Ising model on the square bilayer, with J₁, J₁′, J₂ and h

The infinite square bilayer consists of the integer points (x, y, z) with z = 0 or 1, with metric R² = x² + y² + z². Each site has a spin σ = ±1, and H = Σ J σᵢσⱼ − Σ h σᵢ, counting each pair once, with couplings labelled by symmetry class.

class | R² | example | pairs per site
1 | 1 | (0,0,0) to (1,0,0), Δz = 0 | 2
1′ | 1 | (0,0,0) to (0,0,1), Δz = ±1 | 1/2
2 | 2 | (0,0,0) to (1,0,1), Δz = ±1 | 2

Bound the ground-state energy per site, E₀, for (J₁, J₁′, J₂, h) = (3, 2, 2, 21) and (−4, −3, 1, 2).

With spatial averages M = ⟨σ⟩ and C = ⟨σᵢσⱼ⟩, the energy per site is E = 2J₁C₁ + (1/2)J₁′C₁′ + 2J₂C₂ − hM. An inequality that holds in every state of a small cluster can be averaged over all the cluster's symmetry images. That makes it a linear constraint on these moments in any configuration, periodic or not. Below, a, b, c, … are the values on a cluster's sites, in order, and brackets give the classes of their pairs. Each step adds a constraint that the last optimum violates, and minimizes E again. The steps were picked from a wider search, with the final certificate known.

For (3, 2, 2, 21), E = −21M + 6C₁ + C₁′ + 4C₂. Term by term, E ≥ −32 at the moments (M, C₁, C₁′, C₂) = (1, −1, −1, −1).
On the pair a (0,0,0), b (1,0,0) [in class 1], L₁ = ⟨(1−a)(1−b)⟩ = 1 − 2M + C₁ ≥ 0. It was −2 at the last optimum; now linear programming gives E ≥ −20 at (1, 1, −1, −1).
On (0,0,0), (1,0,1) [in class 2], L₂ = ⟨(1−a)(1−b)⟩ = 1 − 2M + C₂ ≥ 0. It was −2; now E ≥ −12 at (1, 1, −1, 1).
On (0,0,0), (0,0,1) [in class 1′], L₃ = ⟨(1−a)(1−b)⟩ = 1 − 2M + C₁′ ≥ 0. It was −2; now E ≥ −11 at (0, −1, −1, −1).
On the right triangle a (0,0,0), b (1,0,0), c (0,0,1) [ab in class 1; ac in 1′; bc in 2], ⟨(a+b+c)²⟩ = 3 + 2C₁ + 2C₁′ + 2C₂ ≥ 1, as the sum is odd, so L₄ = 1 + C₁ + C₁′ + C₂ ≥ 0. It was −2; now E ≥ −32/3 at (1/3, −1/3, −1/3, −1/3).
On the square a (0,0,0), b (1,0,0), c (0,0,1), d (1,0,1) [ab, cd in 1; ac, bd in 1′; ad, bc in 2], ⟨(a+b+c+d−1)²⟩ = 5 − 8M + 4C₁ + 4C₁′ + 4C₂ ≥ 1, so L₅ = 1 − 2M + C₁ + C₁′ + C₂ ≥ 0. It was −2/3; now E ≥ −21/2 at (1/2, 0, 0, 0).
The certificate is E + 21/2 = (23/4)L₁ + (15/4)L₂ + (3/4)L₃ + (1/4)L₅, in which no term is negative. From above, a search of periodic cells suggests σ = −1 only at (0,0,1), with periods (1,1,0), (1,−1,0) (4-site cell). Per cell 4 of 8, 1 of 2 and 4 of 8 pairs are antiparallel, which matches the optimum, so E₀ = −21/2.
Relative to the ordering energy (a uniformly random configuration’s energy minus this one’s), 21/2, the gap went 205%, 90%, 14%, 4.8%, 1.6%, 0, and dropping one constraint reopens it to 110% (L₁), 71% (L₂), 14% (L₃) or 1.6% (L₅). For general couplings the multipliers are (4J₁ − J₁′ − 4J₂ + h)/4 on L₁, (4J₂ + h − 4J₁ − J₁′)/4 on L₂, (J₁′ + h − 4J₁ − 4J₂)/4 on L₃ and (4J₁ + J₁′ + 4J₂ − h)/4 on L₅. Varying h alone, the proof holds for 18 ≤ h ≤ 22. Below 18 the structure is beaten by σ = −1 only where x + y ≡ 0 mod 2 (4-site cell), with moments (0, −1, 1, −1). Above 22 it is beaten by σ = +1 everywhere, with moments (1, 1, 1, 1).

For (−4, −3, 1, 2), E = −2M − 8C₁ − (3/2)C₁′ + 2C₂. With L₁ to L₅, E ≥ −23/2 at (0, 1, 1, −1).
On the sites of L₄, (b+c−a)² ≥ 1 gives L₆ = 1 − C₁ − C₁′ + C₂ ≥ 0. It was −2; now E ≥ −19/2 at (1, 1, 1, 1).
The certificate is E + 19/2 = L₂ + L₆ + 7(1 − C₁) + (1/2)(1 − C₁′). Take σ = +1 everywhere. Per cell 0 of 4, 0 of 1 and 0 of 4 pairs are antiparallel, which matches the optimum, so E₀ = −19/2.
Relative to the ordering energy, 19/2, the gap went 21%, 0, and dropping one constraint reopens it to 21% (L₆). Dropping just L₂ costs nothing. As C₂ = 1 + L₆ − (1 − C₁) − (1 − C₁′), and C₂ ≤ 1 always, any configuration within ε of E₀ has 1 − 2ε ≤ C₂ ≤ 1.

The searches whose results were kept took 0.6 s.